Raising a lower bound a few operators at a time: one N–N σ bond and three lone pairs of nitrosamine with its N1–N2 bond stretched to 2.10 Å

Nitrosamine (H₂N₂O, SMILES NN=O, with its heavy atoms numbered from the left), with its N1–N2 bond stretched from 1.31 to 2.10 Å. It lies in the xy plane. We keep 8 electrons in 5 delocalized RHF/6-31G* orbitals, named by their main parts, and freeze the other 16. Filled in the mean field: 1 = sp(N2), 2 = p(O) + σ(N1–N2), 3 = p(O) − σ(N1–N2), 4 = pz(N1). Empty: 5 = σ*(N1–N2).

Let a_p and b_p remove an up and a down electron from orbital p, and E_pq = a_p†a_q + b_p†b_q. Then H = Σ h_pq E_pq + ½ Σ (pq|rs) (E_pq E_rs − δ_qr E_ps) is defined by these rounded integrals, with h_pq = h_qp and (pq|rs) = (qp|rs) = (rs|pq). Any others are set to zero. That can drop small repulsion integrals, apart from their mean field, which we add to h. With that and the rounding, this H is only a model of the active space. Energies are in millihartree.
h11 = −3690, h22 = −3206, h33 = −3005, h44 = −2748, h55 = −3128, h12 = −72, h13 = −8, h15 = 121, h23 = 160, h25 = 228, h35 = −31
(11|11) = 751, (11|22) = 417, (11|33) = 393, (11|44) = 262, (11|55) = 514, (22|22) = 599, (22|33) = 379, (22|44) = 220, (22|55) = 424, (33|33) = 431, (33|44) = 409, (33|55) = 446, (44|44) = 624, (44|55) = 395, (55|55) = 531
(12|12) = 32, (13|13) = 56, (14|14) = 3, (15|15) = 65, (23|23) = 100, (25|25) = 92, (34|34) = 23, (35|35) = 159, (45|45) = 17
(11|12) = 4, (11|13) = 84, (11|15) = −46, (11|23) = −72, (11|25) = −134, (11|35) = 109, (22|12) = −18, (22|13) = 15, (22|15) = −24, (22|23) = 105, (22|25) = 22, (22|35) = 132, (33|12) = 12, (33|13) = −19, (33|23) = −22, (33|35) = −44, (44|12) = 30, (44|13) = −55, (44|15) = 11, (44|23) = −68, (44|25) = 19, (44|35) = −165, (55|12) = 21, (55|15) = −31, (55|23) = −49, (55|25) = −61, (55|35) = 4
(12|13) = −31, (12|15) = −37, (12|23) = −16, (12|25) = −7, (12|35) = −24, (13|15) = 27, (13|25) = −27, (13|35) = 52, (14|34) = −6, (14|45) = 4, (15|25) = 16, (15|35) = −18, (23|25) = 69, (23|35) = 52, (24|34) = −6, (24|45) = 4, (25|35) = −36, (34|45) = −18

E₀ is the lowest energy of this finite-basis H for 8 electrons with total spin 0. ⟨H⟩ is linear in the moments γ_pq = ⟨E_pq⟩ and Γ(pq|rs) = ⟨E_pq E_rs⟩ − δ_qr γ_ps, the spin-free one- and two-electron reduced density matrices (RDMs). As H is real, we can take the state to be real, with γ_pq = γ_qp and Γ(pq|rs) = Γ(rs|pq) = Γ(qp|sr). Minimizing ⟨H⟩ over all values of the moments that meet a chosen set of necessary conditions is a semidefinite program, and gives a lower bound (the variational 2-RDM method, or bootstrap).

Our operators are the excitations E_pq, the triplet excitations M_pq = √6 b_p†a_q, the singlet pairs S_pq = b_q a_p + b_p a_q, the triplet pairs T_pq = √6 a_q a_p, the hole pairs S† and T†, and c_p = √2 a_p and c†. The square roots only clear fractions. Averaging a state over all directions of its spin leaves γ and Γ unchanged, so we always do so, for trial states too. Then γ and Γ determine the averages of our operators' products. Normal ordering gives
⟨E_pq†E_rs⟩ = δ_pr γ_qs + Γ(qp|rs)
⟨M_pq†M_rs⟩ = 3δ_pr γ_qs − Γ(qp|rs) − 2Γ(qs|rp)
⟨S_pq†S_rs⟩ = Γ(pr|qs) + Γ(ps|qr)
⟨T_pq†T_rs⟩ = Γ(pr|qs) − Γ(ps|qr)
For holes, add 2δ_pq w_rs + 2δ_rs w_pq − δ_ps w_rq − δ_rq w_ps to each Γ(pq|rs), where w = δ − γ.

The N-representability conditions that we impose are:
- Sum rules, two for the number of electrons and one for the total spin: Σ γ_pp = 8, Σ_r Γ(pq|rr) = 7γ_pq and Σ_r Γ(pr|rq) = −2γ_pq.
- Box bounds: 0 ≤ γ_pp ≤ 2, 0 ≤ Γ(pp|qq) ≤ 4, and any other γ is within ±1 and Γ within ±2.
- ⟨A†A⟩ ≥ 0 for each single operator A above.
- The square O†O has ⟨O†O⟩ ≥ 0 for every real combination O of the operators in a chosen basis, so that their moment matrix ⟨A†B⟩ is positive semidefinite. It has a block for each type of operator, and the constant 1 counts as type E. Complete blocks give the P (S, T), Q (S†, T†) and G (E, M) conditions. With only two holes, Q alone would already be exact.

This H is small enough to diagonalize, so we do that first. To make a trial state, we take the main kets of the exact lowest state, and optimize and round their amplitudes. This trial state, which we don't normalize, gives an upper bound. In its kets, pq creates the singlet pair a_p†b_q† + a_q†b_p†, and pp creates a_p†b_p†.
ψ = 200|11 22 33 44⟩ − 61|11 22 44 55⟩ − 14|11 23 44 55⟩ − 12|11 33 44 55⟩ + 9|11 22 35 44⟩ − 6|22 33 44 55⟩ − 4|11 22 33 55⟩ − 4|15 22 33 44⟩ + 3|12 33 44 55⟩ − 2|13 22 44 55⟩
Its energy is U ≈ −15063.316, and its correlation energy, counted from its first ket, is 62. The orbitals hold 2.00, 1.98, 1.82, 2.00 and 0.20 electrons. By the gap we mean U minus the lower bound, and by a gain or loss a rise or fall of the lower bound. We also solve with complete blocks beforehand, and use that bound and E₀ to judge our progress and decide when to stop.

We start with these operators in the basis:
Complete blocks: S, T
The bound is then −18005.

At each step we look for single operators or small groups that would rule out the current minimizer, and shortlist them, mainly by cheap estimates that use ψ. We try each candidate by solving again, and keep the one that raises the bound most per operator. Those that we show or work through are picked afterwards: the winner, and a sample that favours large gains and violations. Choices are made before rounding, and ties or very near ties are broken arbitrarily. Gains, losses and computed bounds follow from the rounded gaps, so a very small gain or loss shows as zero. Moments, matrix entries, weights and other diagnostics are each rounded from unrounded values, so they can disagree in the last digits, or show as zero when small. Numbers are computed in floating point unless they are called proved. Proved bounds are rounded outwards, and the windows between them come from the printed numbers, as do percentages. By the minimizer we mean the optimal moments, taken near their analytic centre if they aren't unique.

In tables, O combines the new operators, and perhaps some already in the basis, so that its square has a negative average at the minimizer.

Step 1, showing only what we keep:
step | gap | add | O | ⟨O†O⟩ | in ψ | gain
1 | 2942 | T34†, T45† | T34† + T45† | −6.3 | 0 | 325

The dual solution is a certificate: it writes ⟨H⟩ as the bound plus nonnegative terms, such as weighted squares. A term's slack is its value in ψ, so the slacks add up to the gap and show where the bound, or ψ, falls short. In a tight certificate, an operator's square can therefore have a large weight only if the operator nearly annihilates ψ. A certificate's split into squares isn't unique, so squares that we quote in different places can come from different splits.

Step 2. The gap is 2617. We try 22 candidates, and show 4.
Slack in each block or other part of the certificate, leaving out any that rounds to zero: box bounds 404, single operators 24, S 1661, T 528.
The off-diagonal moments that lower the minimizer's energy most, relative to ψ, are Γ(11|25) = 2 (0.01 in ψ; coefficient −268 in ⟨H⟩, counting every term with this moment), Γ(11|35) = −1.42 (0.11 in ψ; coefficient 218 in ⟨H⟩), Γ(22|23) = −1.06 (0.04 in ψ; coefficient 210 in ⟨H⟩) and Γ(11|13) = −1.27 (0.01 in ψ; coefficient 168 in ⟨H⟩).
Gains from some candidates: E21, E23 and E35 → 261; S11† and S13† → 138; T14† → 120; T24† → 108.
A larger group can help where its members can't. So when progress is slow, we may also add many of a block's operators at once, and repeatedly drop those that the certificate needs least. Of the groups along the way that are small enough for one step (never over 14) and keep over 15% of the gain that the pruning starts with, we take the one that gains most per operator. Blocks that are hardly violated or lack fewer than four operators are left out. A dash means that the operators added gain too little to be worth pruning, or that pruning left no such group.
block | lowest eigenvalue if complete | missing operators | gain from all | group left by pruning | its gain | per operator
E | −10 | 26 | 2585 | 1, E11, E13, E22, E23, E33, E35, E52, E53, E55 | 1684 | 168
M | −10 | 25 | 1958 | M11, M12, M15, M22, M23, M25, M31, M32, M33, M53, M55 | 1444 | 131
S† | −4.3 | 15 | 1799 | S11†, S12†, S13†, S15†, S22†, S23†, S25†, S33†, S34†, S35†, S45†, S55† | 1627 | 136
T† | −4.9 | 8 | 802 | T12†, T13†, T15†, T23†, T25†, T35† | 802 | 134
c† | −0.65 | 5 | 84 | – | – | –
We keep the constant, E11, E13, E22, E23, E33, E35, E52, E53 and E55.

Step 3, showing only what we keep:
step | gap | add | O | ⟨O†O⟩ | in ψ | gain
3 | 933 | E21 | E21 − 0.8 E35 | −1.6 | 0.13 | 179

If a square averages to −v at the minimizer, forcing it up to zero should raise the bound by about kv²/2, where k is its stiffness. A new operator often gains more than that, since it allows other squares too. One extra solve gives the stiffness of every square: 1/k = gᵀ(∇²Φ)⁻¹g, where g is the gradient of that average with respect to the independent moments, and Φ = −μ Σ log det is the interior-point solver's barrier, summed over the blocks and scalar inequalities, at the central path's point with μ = gap/200.

Step 4. The gap is 754. We try 22 candidates, and show 9.
Terms with most slack, taking at most one from each block: the square of S22 + 0.85 S25 + 0.82 S33 + 0.72 S55 + … with weight 29 has 210; the square of E11 − 0.38 E52 + 0.37 E55 − 3.08 + … with weight 292 has 82.
(a) The minimizer has Γ(13|52) = 1.08 (0.00 in ψ; coefficient −54 in ⟨H⟩), γ33 = 1.65, γ55 = 0.99, Γ(13|31) = −1.59 and Γ(25|52) = −0.79. For O = E13 − 0.9 E25,
⟨O†O⟩ = [γ33 + Γ(13|31)] + 0.81[γ55 + Γ(25|52)] − 1.8Γ(13|52) = 0.06 + 0.16 − 1.94 = −1.72, against 0.01 in ψ.
Adding E25 would give the enlarged matrix the lowest eigenvalue −1.6, whose eigenvector's square has stiffness 88, which suggests a gain of 113. It gains 135.
(b) The minimizer has Γ(23|23) = −1.25 (0.03 in ψ; coefficient 100 in ⟨H⟩) and Γ(15|52) = −0.92 (0.00 in ψ; coefficient 32 in ⟨H⟩). For A = E23, B = E15, C = E25 and D = E32,
⟨A†A⟩ = γ33 + Γ(23|32) = 0.24
⟨A†B⟩ = Γ(15|32) = −0.42, ⟨B†B⟩ = γ55 + Γ(15|51) = 0.06
⟨A†C⟩ = γ35 + Γ(23|52) = −0.85, ⟨B†C⟩ = Γ(15|52) = −0.92, ⟨C†C⟩ = γ55 + Γ(25|52) = 0.21
⟨A†D⟩ = Γ(23|23) = −1.25, ⟨B†D⟩ = Γ(15|23) = −0.57, ⟨C†D⟩ = Γ(23|25) = −0.33, ⟨D†D⟩ = γ22 + Γ(23|32) = 0.42
So O = A + 0.9B + 0.9C + 0.9D has ⟨O†O⟩ = −6.7, against 0.27 in ψ.
Adding E15, E25 and E32 would give eigenvalue −2.6 and stiffness 34, so we expect 115. They gain 456, and separately they gain 125, 135 and 98.
(c) The minimizer has Γ(23|52) = −0.87 (−0.06 in ψ; coefficient 138 in ⟨H⟩) and γ55 = 0.99 (0.20 in ψ). For A = S23† and B = S25†,
⟨A†A⟩ = 2 − γ22 − γ33 + Γ(22|33) + Γ(23|32) = 0.15
⟨A†B⟩ = −γ35 + Γ(22|35) + Γ(23|52) = −1.05, ⟨B†B⟩ = 2 − γ22 − γ55 + Γ(22|55) + Γ(25|52) = 0.07
So O = A + B has ⟨O†O⟩ = −1.9, against 0.02 in ψ.
Adding S23† and S25† would give eigenvalue −0.94 and stiffness 270, so we expect 119. They gain 78.
Gains from other candidates: E15 → 125; E31 → 63; E32 → 98; M23 and M32 → 40; T14† → 29; T24† → 55.
We keep E15, E25 and E32.

Step 5. The gap is 297.8. We try 22 candidates, and show 9.
Terms with most slack: the square of S15 − 0.8 S12 + 0.62 S13 + 0.36 S35 + … with weight 50 has 113; the square of E25 − 0.88 E11 + 0.66 E23 + 3.08 + … with weight 98 has 25.
(a) The minimizer has Γ(12|31) = 1.75 (−0.05 in ψ; coefficient −62 in ⟨H⟩), γ22 = 1.89, γ23 = −0.15, γ33 = 1.82, Γ(12|21) = −1.87 and Γ(13|31) = −1.79. For O = E12 − E13,
⟨O†O⟩ = [γ22 + Γ(12|21)] + [γ33 + Γ(13|31)] − 2[γ23 + Γ(12|31)] = 0.02 + 0.03 − 3.20 = −3.15, against 0.01 in ψ.
Adding E12 would give eigenvalue −1.9 and stiffness 65, so we expect 117. It gains 123.9.
(b) The minimizer has Γ(13|13) = −1.49 (0.02 in ψ; coefficient 56 in ⟨H⟩), γ11 = 1.98 and Γ(11|33) = 3.62. For O = M13 − 0.9 M31,
⟨O†O⟩ = [3γ33 − 2Γ(11|33) − Γ(13|31)] + 0.81[3γ11 − 2Γ(11|33) − Γ(13|31)] + 5.4Γ(13|13) = 0.01 + 0.40 − 8.05 = −7.64, against 0.53 in ψ.
Adding M13 and M31 would give eigenvalue −4.2 and stiffness 8.7, so we expect 77. They gain 33.0.
(c) The minimizer has Γ(11|11) = 1.97 and Γ(33|33) = 1.65. For O = S11† + S33†,
⟨O†O⟩ = [4 − 4γ11 + 2Γ(11|11)] + [4 − 4γ33 + 2Γ(33|33)] + 4Γ(13|13) = 0.02 + 0.02 − 5.96 = −5.92, against 0.40 in ψ.
Adding S11† and S33† would give eigenvalue −3.0 and stiffness 20, so we expect 90. They gain 34.4.
Gains from other candidates: E31 → 92.6; M12 and M13 → 35.5; M34 and M43 → 9.5; S11†, S22† and S33† → 52.2; S33† and S44† → 11.4; T24† → 55.6.
We keep E12, which moves an electron from p(O) + σ(N1–N2) to sp(N2). Since E12 puts an electron into the nearly full sp(N2), it nearly annihilates ψ, and its square averages to only 0.0033 there. The new certificate has E12 in the square of E15 + 0.61 E13 − 0.43 E12 − 2 + …, with weight 95, and its cross terms with E12 supply −49 of the coefficient −62 of Γ(12|31) in ⟨H⟩.

Step 6. The gap is 173.9. We try 22 candidates, and show 9.
Slack by part: E 59, S 115.
(a) The minimizer has Γ(14|45) = 0.48 (0.03 in ψ; coefficient 8 in ⟨H⟩) and γ55 = 0.32 (0.20 in ψ). For A = T14† and B = T45†,
⟨A†A⟩ = 6 − 3γ11 − 3γ44 + Γ(11|44) − Γ(14|41) = 0
⟨A†B⟩ = 3γ15 + Γ(14|45) − Γ(15|44) = 0.39, ⟨B†B⟩ = 6 − 3γ44 − 3γ55 + Γ(44|55) − Γ(45|54) = 0
So O = A − B has ⟨O†O⟩ = −0.78, against 0 in ψ.
Adding T14† would give eigenvalue −0.41 and stiffness 84, so we expect 7.1. It gains 13.0.
(b) The minimizer has Γ(13|13) = −1.70 (0.02 in ψ; coefficient 56 in ⟨H⟩), γ11 = 1.95, γ33 = 1.87 and Γ(13|31) = −1.77. For O = E13 + E31,
⟨O†O⟩ = [γ33 + Γ(13|31)] + [γ11 + Γ(13|31)] + 2Γ(13|13) = 0.10 + 0.18 − 3.40 = −3.12, against 0.22 in ψ.
Adding E31 would give eigenvalue −1.6 and stiffness 76, so we expect 97. It gains 72.7.
(c) The minimizer has Γ(24|43) = 0.46 (−0.05 in ψ; coefficient −12 in ⟨H⟩) and Γ(23|44) = −0.23 (0.09 in ψ; coefficient −136 in ⟨H⟩). For A = T24† and B = T34†,
⟨A†A⟩ = 6 − 3γ22 − 3γ44 + Γ(22|44) − Γ(24|42) = 0
⟨A†B⟩ = −3γ23 + Γ(23|44) − Γ(24|43) = −0.36, ⟨B†B⟩ = 6 − 3γ33 − 3γ44 + Γ(33|44) − Γ(34|43) = 0
So O = A + B has ⟨O†O⟩ = −0.72, against 0 in ψ.
Adding T24† would give eigenvalue −0.37 and stiffness 87, so we expect 6.0. It gains 7.5.
Gains from other candidates: E24, E34 and E43 → 22.9; M13 and M31 → 42.6; M14 and M41 → 5.4; M34 and M43 → 13.8; S11† and S33† → 44.0; T25† and T35† → 7.1.
We keep E31, which moves an electron from sp(N2) to p(O) − σ(N1–N2).

Step 7. The gap is 101.2. We try 22 candidates, and show 11.
Slack by part: E 35, S 66.
(a) The minimizer has Γ(24|43) = 0.75 (−0.05 in ψ; coefficient −12 in ⟨H⟩), γ33 = 1.72, γ44 = 1.86, Γ(22|33) = 3.36, Γ(23|32) = −1.56, Γ(23|44) = −0.28 and Γ(44|44) = 1.86. For O = M23 + M44,
⟨O†O⟩ = [3γ33 − 2Γ(22|33) − Γ(23|32)] + [3γ44 − 3Γ(44|44)] − 2[Γ(23|44) + 2Γ(24|43)] = 0.00 + 0.00 − 2.44 = −2.44, against 0.02 in ψ.
Adding M23 and M44 would give eigenvalue −1.2 and stiffness 8.4, so we expect 6.0. They gain 4.7.
(b) The minimizer has Γ(34|34) = −1.33 (0.01 in ψ; coefficient 23 in ⟨H⟩) and Γ(33|33) = 1.61. For O = S33† + S44†,
⟨O†O⟩ = [4 − 4γ33 + 2Γ(33|33)] + [4 − 4γ44 + 2Γ(44|44)] + 4Γ(34|34) = 0.34 + 0.28 − 5.32 = −4.70, against 0.38 in ψ.
Adding S33† and S44† would give eigenvalue −2.4 and stiffness 9.0, so we expect 26. They gain 13.4.
(c) The minimizer has Γ(15|15) = −0.81 (−0.05 in ψ; coefficient 65 in ⟨H⟩), Γ(15|51) = −0.50 (−0.20 in ψ; coefficient 65 in ⟨H⟩), γ11 = 1.96 and γ55 = 0.54. For O = E15 + 0.5 E51,
⟨O†O⟩ = [γ55 + Γ(15|51)] + 0.25[γ11 + Γ(15|51)] + Γ(15|15) = 0.04 + 0.37 − 0.81 = −0.40, against 0.40 in ψ.
Adding E51 would give eigenvalue −0.34 and stiffness 210, so we expect 12. It gains 22.9.
Gains from other candidates: E34 and E43 → 8.4; M13, M23 and M44 → 9.4; M23, M32 and M44 → 4.8; M24 and M43 → 1.8; M34 and M43 → 12.5; T14† → 4.2; T24† → 8.5; T25† and T35† → 7.7.
We keep E51, which moves an electron from sp(N2) to σ*(N1–N2).

Step 8. The gap is 78.3. We try 22 candidates, and show 8.
(a) The minimizer has Γ(34|34) = −1.33 (0.01 in ψ; coefficient 23 in ⟨H⟩), γ33 = 1.80, γ44 = 1.92, Γ(33|33) = 1.68 and Γ(44|44) = 1.92. For O = S33† + S44†,
⟨O†O⟩ = [4 − 4γ33 + 2Γ(33|33)] + [4 − 4γ44 + 2Γ(44|44)] + 4Γ(34|34) = 0.16 + 0.16 − 5.32 = −5.00, against 0.38 in ψ.
Adding S33† and S44† would give eigenvalue −2.5 and stiffness 7.6, so we expect 24. They gain 13.0.
(b) The minimizer has Γ(33|44) = 3.43 and Γ(34|43) = −1.71. For O = M34 − M43,
⟨O†O⟩ = [3γ44 − 2Γ(33|44) − Γ(34|43)] + [3γ33 − 2Γ(33|44) − Γ(34|43)] + 6Γ(34|34) = 0.61 + 0.25 − 7.98 = −7.12, against 0.61 in ψ.
Adding M34 and M43 would give eigenvalue −3.6 and stiffness 3.2, so we expect 21. They gain 11.7.
(c) The minimizer has Γ(24|43) = 0.63 (−0.05 in ψ; coefficient −12 in ⟨H⟩) and Γ(23|44) = −0.22 (0.09 in ψ; coefficient −136 in ⟨H⟩). For A = T24† and B = T34†,
⟨A†A⟩ = 6 − 3γ22 − 3γ44 + Γ(22|44) − Γ(24|42) = 0
⟨A†B⟩ = −3γ23 + Γ(23|44) − Γ(24|43) = −0.51, ⟨B†B⟩ = 6 − 3γ33 − 3γ44 + Γ(33|44) − Γ(34|43) = 0
So O = A + B has ⟨O†O⟩ = −1.0, against 0 in ψ.
Adding T24† would give eigenvalue −0.52 and stiffness 81, so we expect 11. It gains 7.4.
Gains from other candidates: E34, E42 and E43 → 14.6; E34 and E43 → 8.8; E42 and E43 → 3.9; M24 and M43 → 2.0; T14† → 4.8.
We keep T24†, which puts a triplet pair into p(O) + σ(N1–N2) and pz(N1). Since T24† puts an electron into the nearly full pz(N1), it nearly annihilates ψ, and its square averages to about 0 there.

Step 9. The gap is 70.9. We try 22 candidates, and show 8.
Terms with most slack: the square of S35 − 0.7 S44 − 0.62 S33 − 0.44 S55 + … with weight 13 has 38; the square of E22 + 0.58 E35 + 0.58 E11 − 3.87 + … with weight 192 has 13.
Off the diagonal, the energy is lowered most by Γ(22|35) = −0.08 (0.11 in ψ; coefficient 264 in ⟨H⟩), Γ(11|35) = −0.09 (0.11 in ψ; coefficient 218 in ⟨H⟩) and Γ(34|34) = −1.36 (0.01 in ψ; coefficient 23 in ⟨H⟩).
add | lowest eigenvector of the enlarged matrix | eigenvalue −v | eigenvector's square in ψ | k | kv²/2 | gain
E14, E34, E43 | 0.7 E43 + 0.6 E34 − 0.4 E14 | −1.5 | 0.09 | 23 | 26 | 14.2
M13, M44 | 0.7 M44 + 0.7 M13 | −0.71 | 0.004 | 15 | 3.8 | 3.9
M34, M43 | 0.7 M43 − 0.7 M34 | −3.6 | 0.29 | 3.1 | 20 | 11.6
S13†, S44† | 0.7 S13† − 0.7 S44† | −0.88 | 0.002 | 8.4 | 3.3 | 2.6
S14†, S34† | 0.7 S14† − 0.7 S34† | −0.38 | 0 | 57 | 4.1 | 4.1
S15†, S44† | 0.8 S15† + 0.7 S44† | −0.44 | <0.001 | 20 | 1.9 | 2.5
S33†, S44† | 0.7 S44† + 0.7 S33† | −2.5 | 0.19 | 7.3 | 23 | 12.3
T14† | 0.7 T14† + 0.7 T34† − 0.3 T24† − 0.04 T45† | −0.34 | 0 | 73 | 4.2 | 4.0
We keep S33† and S44†.

Step 10. The gap is 58.6. We try 22 candidates, and show 9.
Slack by part: single operators 1, E 28, S 28, S† 2.
(a) The minimizer has Γ(24|24) = 0.17 (0.00 in ψ; coefficient 0 in ⟨H⟩), γ22 = 1.95, γ44 = 1.87, Γ(22|22) = 1.91 and Γ(44|44) = 1.87. For O = S22† − 0.7 S44†,
⟨O†O⟩ = [4 − 4γ22 + 2Γ(22|22)] + 0.49[4 − 4γ44 + 2Γ(44|44)] − 2.8Γ(24|24) = 0.02 + 0.13 − 0.48 = −0.33, against 0.008 in ψ.
Adding S22† would give eigenvalue −0.27 and stiffness 3.2, so we expect 0.1. It gains 0.2.
(b) The minimizer has Γ(14|43) = 0.46 (−0.01 in ψ; coefficient −12 in ⟨H⟩) and Γ(33|44) = 3.27 (3.64 in ψ). For A = T14† and B = T34†,
⟨A†A⟩ = 6 − 3γ11 − 3γ44 + Γ(11|44) − Γ(14|41) = 0
⟨A†B⟩ = −3γ13 + Γ(13|44) − Γ(14|43) = −0.32, ⟨B†B⟩ = 6 − 3γ33 − 3γ44 + Γ(33|44) − Γ(34|43) = 0
So O = A + B has ⟨O†O⟩ = −0.64, against 0 in ψ.
Adding T14† would give eigenvalue −0.35 and stiffness 66, so we expect 4.0. It gains 4.0.
(c) The minimizer has Γ(14|34) = 0.52 (0.00 in ψ; coefficient −12 in ⟨H⟩) and Γ(24|34) = 0.46 (0.00 in ψ; coefficient −12 in ⟨H⟩). For A = S44†, B = S13†, C = S23† and D = S35†,
⟨A†A⟩ = 4 − 4γ44 + 2Γ(44|44) = 0.25
⟨A†B⟩ = 2Γ(14|34) = 1.04, ⟨B†B⟩ = 2 − γ11 − γ33 + Γ(11|33) + Γ(13|31) = 0.05
⟨A†C⟩ = 2Γ(24|34) = 0.92, ⟨B†C⟩ = −γ12 + Γ(12|33) + Γ(13|32) = 0.05, ⟨C†C⟩ = 2 − γ22 − γ33 + Γ(22|33) + Γ(23|32) = 0
⟨A†D⟩ = 2Γ(34|54) = 0.81, ⟨B†D⟩ = −γ15 + Γ(13|35) + Γ(15|33) = −0.08, ⟨C†D⟩ = −γ25 + Γ(23|35) + Γ(25|33) = −0.06, ⟨D†D⟩ = 2 − γ33 − γ55 + Γ(33|55) + Γ(35|53) = 0.12
So O = A − 0.7B − 0.6C − 0.6D has ⟨O†O⟩ = −3.3, against 0.01 in ψ.
Adding S13†, S23† and S35† would give eigenvalue −1.5 and stiffness 15, so we expect 17. They gain 21.5, and separately they gain 2.3, 2.4 and 4.9.
Gains from other candidates: E14, E34 and E45 → 7.9; M13 and M44 → 3.8; S13† → 2.3; S13†, S15† and S23† → 8.1; S23† → 2.4; S35† → 4.9.
We keep S13†, S23† and S35†.

Step 11. The gap is 37.1. We try 23 candidates.
Terms with most slack: the square of E22 + 0.9 E25 + 0.72 E23 − 2.93 + … with weight 123 has 11; the square of S55 + 0.41 S25 + 0.41 S15 + 0.39 S35 + … with weight 15 has 8.
Off the diagonal, the energy is lowered most by Γ(11|13) = −0.13 (0.01 in ψ; coefficient 168 in ⟨H⟩), γ25 = −0.04 (0.01 in ψ; coefficient 456 in ⟨H⟩) and Γ(22|35) = 0.03 (0.11 in ψ; coefficient 264 in ⟨H⟩).
As a check, we then solve for each operator not yet in block S†, with these gains: S11† → 3.9; S12† → 1.4; S14† → 0.0; S15† → 2.1; S22† → 4.0; S24† → 0.0; S25† → 2.1; S34† → 0.0; S45† → 0.0; S55† → 3.0.
And for each not yet in block T†: T12† → 0.0; T13† → 0.0; T14† → 4.2; T15† → 0.0; T23† → 0.0; T25† → 0.0; T35† → 0.0.
The best of these is also the best of our candidates. We keep T14†, which puts a triplet pair into sp(N2) and pz(N1).

Step 12. The gap is 32.9. We try 22 candidates, and show 13.
Slack by part: single operators 0.5, E 20.0, S 11.7, S† 0.7.
(a) The minimizer has Γ(24|24) = 1.00 (0.00 in ψ; coefficient 0 in ⟨H⟩). For A = S22† and B = S44†,
⟨A†A⟩ = 4 − 4γ22 + 2Γ(22|22) = 0
⟨A†B⟩ = 2Γ(24|24) = 2.00, ⟨B†B⟩ = 4 − 4γ44 + 2Γ(44|44) = 0.13
So O = A − B has ⟨O†O⟩ = −3.9, against 0.01 in ψ.
Adding S22† would give eigenvalue −1.9 and stiffness 1.1, so we expect 2.0. It gains 5.2.
(b) The minimizer has Γ(24|54) = −0.38 (0.00 in ψ; coefficient 8 in ⟨H⟩), γ44 = 1.93, γ55 = 0.37, Γ(24|42) = −1.88 and Γ(45|54) = −0.31. For O = E24 + E45,
⟨O†O⟩ = [γ44 + Γ(24|42)] + [γ55 + Γ(45|54)] + 2Γ(24|54) = 0.05 + 0.06 − 0.76 = −0.65, against 0.016 in ψ.
Adding E24 and E45 would give eigenvalue −0.32 and stiffness 38, so we expect 1.9. They gain 1.4, though neither helps alone.
(c) The minimizer has Γ(14|54) = −0.29 (0.00 in ψ; coefficient 8 in ⟨H⟩), Γ(11|44) = 3.82, Γ(14|41) = −1.91 and Γ(44|55) = 0.61. For O = M14 − 0.9 M45,
⟨O†O⟩ = [3γ44 − 2Γ(11|44) − Γ(14|41)] + 0.81[3γ55 − 2Γ(44|55) − Γ(45|54)] + 5.4Γ(14|54) = 0.06 + 0.16 − 1.57 = −1.35, against 0.01 in ψ.
Adding M14 and M45 would give eigenvalue −0.74 and stiffness 3.8, so we expect 1.0. They gain 1.0.
Gains from other candidates: E14 and E41 → 0.2; E24 and E42 → 1.3; M13 and M44 → 0.7; M14 and M42 → 0.1; M24 and M42 → 1.3; M24 and M45 → 1.4; S11† → 1.9; S55† → 3.8; T13† and T23† → 0.8; T15† and T25† → 0.8.
We keep S22†, which puts a singlet pair into p(O) + σ(N1–N2). The new certificate has S22† in the square of S22† + 0.51 S23† + 0.24 S35† + 0.17 S33† + …, with weight 51, and its cross terms with S22† supply 104 of the coefficient 210 of Γ(22|23) in ⟨H⟩.

Step 13. The gap is 27.68. We try 22 candidates, and show 9.
add | eigenvector | −v | in ψ | k | kv²/2 | gain
E14, E45 | 0.7 E14 + 0.7 E45 | −0.29 | 0.001 | 32 | 1.3 | 1.10
E24, E45 | 0.7 E24 + 0.7 E45 | −0.37 | 0.008 | 39 | 2.7 | 1.70
M24, M45 | 0.7 M24 − 0.7 M45 | −1.1 | 0.02 | 4.6 | 2.8 | 1.77
M25, M52 | M25 − 0.2 M52 | −0.10 | 0.089 | 100 | 0.50 | 0.37
M42, M54 | M42 − 0.2 M54 | −0.15 | 0.32 | 17 | 0.19 | 0.19
S11† | 0.7 S11† + 0.7 S44† + 0.1 S33† + 0.05 S13† + … | −1.0 | 0.02 | 0.83 | 0.42 | 2.07
S12† | 0.7 S12† − 0.7 S44† − 0.1 S13† − 0.09 S33† + … | −0.31 | 0.002 | 1.7 | 0.08 | 0.49
S25† | 0.7 S25† + 0.7 S44† + 0.1 S33† + 0.05 S23† + … | −0.77 | 0.007 | 11 | 3.3 | 4.73
S55† | 0.6 S33† + 0.6 S22† + 0.4 S44† + 0.3 S55† + … | −0.34 | 0.028 | 160 | 9.2 | 9.92
We keep S55†, which puts a singlet pair into σ*(N1–N2). To see why S33† and S55† go together, note that S33†|11 22 44 55⟩ = S55†|11 22 33 44⟩. These kets have amplitudes −61 and 200 in ψ, so they cancel in S33† + 0.3 S55†. Its square averages to 0.0001 in ψ, against 0.33 for S33† alone. The new certificate has S55† in the square of S33† + 0.97 S22† + 0.4 S55† − 0.2 S35† + …, with weight 29, and its cross terms with S55† supply 46 of the coefficient 159 of Γ(35|35) in ⟨H⟩.

Step 14. The gap is 17.76. We try 22 candidates, and show 8.
Slack by part: single operators 0.4, E 9.4, S 7.6, S† 0.4.
(a) The minimizer has Γ(14|14) = −0.83 (0.00 in ψ; coefficient 3 in ⟨H⟩), γ11 = 1.98, γ44 = 1.96, Γ(11|11) = 1.97 and Γ(44|44) = 1.96. For O = S11† + S44†,
⟨O†O⟩ = [4 − 4γ11 + 2Γ(11|11)] + [4 − 4γ44 + 2Γ(44|44)] + 4Γ(14|14) = 0.02 + 0.08 − 3.32 = −3.22, against 0.01 in ψ.
Adding S11† would give eigenvalue −1.7 and stiffness 1.1, so we expect 1.6. It gains 8.37.
(b) The minimizer has Γ(24|54) = −0.35 (0.00 in ψ; coefficient 8 in ⟨H⟩), γ55 = 0.30, Γ(24|42) = −1.92 and Γ(45|54) = −0.26. For O = E24 + E45,
⟨O†O⟩ = [γ44 + Γ(24|42)] + [γ55 + Γ(45|54)] + 2Γ(24|54) = 0.04 + 0.04 − 0.70 = −0.62, against 0.016 in ψ.
Adding E24 and E45 would give eigenvalue −0.31 and stiffness 49, so we expect 2.4. They gain 1.67, though neither helps alone.
Gains from other candidates: E14 and E41 → 0.85; M14 and M41 → 0.85; M14 and M42 → 0.04; M14 and M45 → 1.05; M24 and M45 → 1.67; S25† → 4.73.
We keep S11†, which puts a singlet pair into sp(N2).

Step 15. The gap is 9.39. We try 22 candidates, and show 8.
Terms with most slack: the square of S25 + 0.99 S15 + 0.78 S55 + 0.42 S44 + … with weight 4.8 has 5.1; the square of E11 + 0.93 E22 + 0.79 E55 − 5.22 + … with weight 230 has 1.7.
(a) The minimizer has Γ(24|54) = −0.35 (0.00 in ψ; coefficient 8 in ⟨H⟩), γ22 = 1.96, γ44 = 1.96, γ55 = 0.28, Γ(22|55) = 0.50, Γ(25|52) = −0.23 and Γ(44|44) = 1.96. For O = S25† + S44†,
⟨O†O⟩ = [2 − γ22 − γ55 + Γ(22|55) + Γ(25|52)] + [4 − 4γ44 + 2Γ(44|44)] + 4Γ(24|54) = 0.03 + 0.08 − 1.40 = −1.29, against less than 0.01 in ψ.
Adding S25† would give eigenvalue −0.67 and stiffness 12, so we expect 2.7. It gains 4.59.
(b) The minimizer has Γ(14|54) = −0.34 (0.00 in ψ; coefficient 8 in ⟨H⟩), γ11 = 1.99, Γ(11|55) = 0.55 and Γ(15|51) = −0.27. For O = S15† + S44†,
⟨O†O⟩ = [2 − γ11 − γ55 + Γ(11|55) + Γ(15|51)] + [4 − 4γ44 + 2Γ(44|44)] + 4Γ(14|54) = 0.01 + 0.08 − 1.36 = −1.27, against 0 in ψ.
Adding S15† would give eigenvalue −0.65 and stiffness 9.2, so we expect 1.9. It gains 2.05.
(c) The minimizer has Γ(14|24) = 0.15 (0.00 in ψ; coefficient 0 in ⟨H⟩), Γ(11|22) = 3.92 and Γ(12|21) = −1.96. For O = S12† − 0.9 S44†,
⟨O†O⟩ = [2 − γ11 − γ22 + Γ(11|22) + Γ(12|21)] + 0.81[4 − 4γ44 + 2Γ(44|44)] − 3.6Γ(14|24) = 0.01 + 0.06 − 0.54 = −0.47, against less than 0.001 in ψ.
Adding S12† would give eigenvalue −0.30 and stiffness 1.0, so we expect 0.05. It gains 0.78.
Gains from other candidates: E14, E24 and E45 → 4.77; E14, E42 and E45 → 1.30; M14, M24 and M45 → 4.88; M24 and M41 → 0.02; M42 and M54 → 0.21.
We keep S25†, which puts a singlet pair into p(O) + σ(N1–N2) and σ*(N1–N2).

With 30 operators added, the bound is −15068.12 and the gap is 4.80. We stop here to keep the program small.

To judge what completing one block would gain, we can add up kv²/2 over the negative eigenvectors that it would have at the last minimizer:
block | lowest eigenvalue | Σ kv²/2 | gain
E | −0.50 | 1.6 | 3.33
M | −1.5 | 1.9 | 4.44
S† | −1.0 | 1.6 | 4.65
T† | −0.012 | 0.27 | 0.33
Completing every block, which gives all of P, Q and G, would leave a gap of 0.111. Adding the T1 and T2 conditions as well, ⟨O†O + OO†⟩ ≥ 0 for every cubic O, would leave 0.111.

To see which of the first 14 choices still matter, we take each out of the final basis in turn:
operators | gain when added | loss if removed now
T34†, T45† | 325 | 0.71
1, E11, E13, E22, E23, E33, E35, E52, E53, E55 | 1684 | 630
E21 | 179 | 0.25
E15, E25, E32 | 456 | 111.2
E12 | 123.9 | 10.13
E31 | 72.7 | 6.80
E51 | 22.9 | 2.05
T24† | 7.4 | 0.17
S33†, S44† | 12.3 | 49.4
S13†, S23†, S35† | 21.5 | 36.8
T14† | 4.2 | 0.31
S22† | 5.2 | 14.96
S55† | 9.92 | 15.90
S11† | 8.37 | 8.23

A cheaper search takes the candidate with the highest score per operator at each step, without trying the others. Let −v be the lowest eigenvalue that the candidate's block would have at the minimizer, and s the average in ψ of that eigenvector's square. To offset the factors √6, we divide the violations in blocks M, T and T† by 3 before comparing them. From the same start, each score picks up to 13 operators, and stops sooner if it finds no candidate that fits. These are its picks, and the gap after each:
By the violation v: S11† and S13† → 2745; S22† → 2662; S33† → 2565; S55† → 2348; S12† → 2211; S23† → 2056; S44† → 2026; S35† → 1862; S15† → 1618; S25† → 1437; E41 and E42 → 1409.
By the relative violation v/(v + s): S14† and S24† → 2933; S34† → 2899; S45† → 2665; T12† and T13† → 2662; T15† → 2422; T23† → 2346; T25† → 2012; T35† → 1644; M22 and M23 → 1616; M13 → 1486.
By their product v²/(v + s): S11† and S13† → 2745; S22† → 2662; S33† → 2565; S55† → 2348; S12† → 2211; S23† → 2056; S44† → 2026; S35† → 1862; S15† → 1618; S25† → 1437; E41 and E42 → 1409.
The search above, which also added many operators at once and pruned them, left 754 after 13 operators.

The sum-of-squares certificate for the conditions that we chose, rounded to rational numbers and verified in exact arithmetic, proves E₀ ≥ −15068.12. These are some of its main squares:
weight | operator | slack
313 | E11 + 0.71 E22 + 0.64 E55 − 4.6 + … | 0.61
188 | S23† + 0.47 S22† + 0.47 S25† + 0.29 S35† + … | 0.001
148 | E25 + 0.32 E35 − 0.11 E31 − 0.32 + … | 0.31
112 | S22† + 0.12 S33† + 0.12 S11† + 0.11 S55† + … | 0.02
38 | S33† + 0.44 S25† − 0.4 S35† + 0.29 S55† + … | 0.001
14 | S55 + 0.8 S35 + 0.74 S15 + 0.27 S33 + … | 3.43
Note that E25|11 23 44 55⟩ = −E35|11 22 44 55⟩. These kets have amplitudes −14 and −61 in ψ, so they cancel in E25 + 0.23 E35. Its square averages to 0.0041 in ψ, against 0.016 for E25 alone.

With the trial state, we have proved −15068.12 ≤ E₀ ≤ −15063.31, a window of 4.81, or 7.8% of ψ's correlation energy. Our earlier diagonalization gave E₀ ≈ −15063.43, so the lower bound is off by 4.69 and the upper by 0.12.